Local energies for the spin-1 XXZ model on the complete bipartite graph of 3 + 4 sites

The bonds ⟨ij⟩ are 1–4, 1–5, 1–6, 1–7, 2–4, 2–5, 2–6, 2–7, 3–4, 3–5, 3–6, 3–7. H = Σ J [SᵢˣSⱼˣ + SᵢʸSⱼʸ + Δ SᵢᶻSⱼᶻ], in the sector whose total Sᶻ is N below its maximum. Enclose the lowest eigenvalue E₀ for
  (a) N = 7; J = 2; Δ = 0
  (b) N = 7; J = 2; Δ = 1/2

Bounds are rounded outwards (lower ones down, upper ones up). Percentages come from the rounded numbers as printed.

(a) Turn sites 1, 2 and 3 by π about z, which reverses the sign of the transverse terms (Marshall). Label each site by its number m of steps down from Sᶻ = 1, and write each coefficient as ψ times the root of the product of the binomial coefficients C(2, m). No off-diagonal element is positive, so by Perron–Frobenius some ground state is nonnegative and has every symmetry. Up to the site permutations (4 5 6 7), (1 2), (1 3) and (4 5), and flipping all spins, the amplitudes (with their weights) are ψ₁ on 2221000 (16), ψ₂ on 2212000 (48), ψ₃ on 2211100 (288), ψ₄ on 2202100 (144), ψ₅ on 2201110 (192), ψ₆ on 2112100 (576), ψ₇ on 2111110 (768), ψ₈ on 2102200 (72), ψ₉ on 2102110 (576), ψ₁₀ on 2101111 (192), ψ₁₁ on 1112200 (48), ψ₁₂ on 1112110 (384), ψ₁₃ on 1111111 (128). The weight w counts the configurations that share an amplitude, times that product. H is symmetric for the squared norm Σ wψ², and ⟨H⟩ = Σ wψ(Hψ)/Σ wψ². On the amplitudes, H acts as
  (Hψ)₁ = −6ψ₂ − 36ψ₃
  (Hψ)₂ = −2ψ₁ − 6ψ₄ − 24ψ₆
  (Hψ)₃ = −2ψ₁ − 2ψ₄ − 4ψ₅ − 8ψ₆ − 16ψ₇
  (Hψ)₄ = −2ψ₂ − 4ψ₃ − 4ψ₈ − 16ψ₉
  (Hψ)₅ = −6ψ₃ − 12ψ₉ − 8ψ₁₀
  (Hψ)₆ = −2ψ₂ − 4ψ₃ − 2ψ₈ − 8ψ₉ − 2ψ₁₁ − 8ψ₁₂
  (Hψ)₇ = −6ψ₃ − 6ψ₉ − 4ψ₁₀ − 6ψ₁₂ − 4ψ₁₃
  (Hψ)₈ = −8ψ₄ − 16ψ₆
  (Hψ)₉ = −4ψ₄ − 4ψ₅ − 8ψ₆ − 8ψ₇
  (Hψ)₁₀ = −8ψ₅ − 16ψ₇
  (Hψ)₁₁ = −24ψ₆
  (Hψ)₁₂ = −12ψ₆ − 12ψ₇
  (Hψ)₁₃ = −24ψ₇
The row sums are −42, −32, −32, −26, −26, −26, −26, −24, −24, −24, −24, −24, −24, so E₀ ≥ −42 (Gershgorin).

For any positive ψ, the lowest level is a weighted average of the entry-by-entry ratios Hψ/ψ, as the overlap of ψ with that nonnegative ground state shows. So the least ratio is a lower bound (Barta), while ⟨H⟩ is an upper bound. ψ = (6, 4, 4, 3, 3, 3, 3, 3, 3, 3, 3, 3, 3) gives Hψ = (−168, −102, −102, −84, −84, −84, −84, −72, −72, −72, −72, −72, −72), with ratios −28, −25.5, −25.5, −28, −28, −28, −28, −24, −24, −24, −24, −24, −24. The least gives E₀ ≥ −28, and ⟨H⟩ = (−16128 − 19584 − 117504 − 36288 − 48384 − 145152 − 193536 − 15552 − 124416 − 41472 − 10368 − 82944 − 27648)/(576 + 768 + 4608 + 1296 + 1728 + 5184 + 6912 + 648 + 5184 + 1728 + 432 + 3456 + 1152) ≤ −26.1040.

ψ = (19, 12, 12, 9, 9, 9, 9, 8, 8, 8, 8, 8, 8) gives Hψ = (−504, −308, −308, −232, −232, −232, −232, −216, −216, −216, −216, −216, −216), with ratios of about −26.53, −25.67, −25.67, −25.78, −25.78, −25.78, −25.78, −27, −27, −27, −27, −27, −27. The least gives E₀ ≥ −27, and ⟨H⟩ = (−153216 − 177408 − 1064448 − 300672 − 400896 − 1202688 − 1603584 − 124416 − 995328 − 331776 − 82944 − 663552 − 221184)/(5776 + 6912 + 41472 + 11664 + 15552 + 46656 + 62208 + 4608 + 36864 + 12288 + 3072 + 24576 + 8192) ≤ −26.1653.

Hence −27 ≤ E₀ ≤ −26.1653, a gap of 3.2% of the trial energy's depth below the best unsymmetrized configuration (at 0). Numerically (uncertified) E₀ ≈ −26.1754, so the lower bound has 99% of the slack.

(b) Now
  (Hψ)₁ = −9ψ₁ − 6ψ₂ − 36ψ₃
  (Hψ)₂ = −2ψ₁ − 4ψ₂ − 6ψ₄ − 24ψ₆
  (Hψ)₃ = −2ψ₁ − 4ψ₃ − 2ψ₄ − 4ψ₅ − 8ψ₆ − 16ψ₇
  (Hψ)₄ = −2ψ₂ − 4ψ₃ − ψ₄ − 4ψ₈ − 16ψ₉
  (Hψ)₅ = −6ψ₃ − ψ₅ − 12ψ₉ − 8ψ₁₀
  (Hψ)₆ = −2ψ₂ − 4ψ₃ − ψ₆ − 2ψ₈ − 8ψ₉ − 2ψ₁₁ − 8ψ₁₂
  (Hψ)₇ = −6ψ₃ − ψ₇ − 6ψ₉ − 4ψ₁₀ − 6ψ₁₂ − 4ψ₁₃
  (Hψ)₈ = −8ψ₄ − 16ψ₆
  (Hψ)₉ = −4ψ₄ − 4ψ₅ − 8ψ₆ − 8ψ₇
  (Hψ)₁₀ = −8ψ₅ − 16ψ₇
  (Hψ)₁₁ = −24ψ₆
  (Hψ)₁₂ = −12ψ₆ − 12ψ₇
  (Hψ)₁₃ = −24ψ₇
The row sums are −51, −36, −36, −27, −27, −27, −27, −24, −24, −24, −24, −24, −24, so E₀ ≥ −51.

ψ = (6, 3, 3, 2, 2, 2, 2, 2, 2, 2, 2, 2, 2) gives Hψ = (−180, −84, −84, −60, −60, −60, −60, −48, −48, −48, −48, −48, −48), with ratios −30, −28, −28, −30, −30, −30, −30, −24, −24, −24, −24, −24, −24. The least gives E₀ ≥ −30, and ⟨H⟩ = (−17280 − 12096 − 72576 − 17280 − 23040 − 69120 − 92160 − 6912 − 55296 − 18432 − 4608 − 36864 − 12288)/(576 + 432 + 2592 + 576 + 768 + 2304 + 3072 + 288 + 2304 + 768 + 192 + 1536 + 512) ≤ −27.5095.

ψ = (20, 9, 9, 6, 6, 6, 6, 5, 5, 5, 5, 5, 5) gives Hψ = (−558, −256, −256, −160, −160, −160, −160, −144, −144, −144, −144, −144, −144), with ratios of about −27.9, −28.44, −28.44, −26.67, −26.67, −26.67, −26.67, −28.8, −28.8, −28.8, −28.8, −28.8, −28.8. The least gives E₀ ≥ −144/5 = −28.8, and ⟨H⟩ = (−178560 − 110592 − 663552 − 138240 − 184320 − 552960 − 737280 − 51840 − 414720 − 138240 − 34560 − 276480 − 92160)/(6400 + 3888 + 23328 + 5184 + 6912 + 20736 + 27648 + 1800 + 14400 + 4800 + 1200 + 9600 + 3200) = −4512/163 ≤ −27.6809.

Hence −28.8 ≤ E₀ ≤ −27.6809, a gap of 6.0% of the trial energy's depth below the best unsymmetrized configuration (at −9). Numerically E₀ ≈ −27.6998, so the lower bound has 98% of the slack.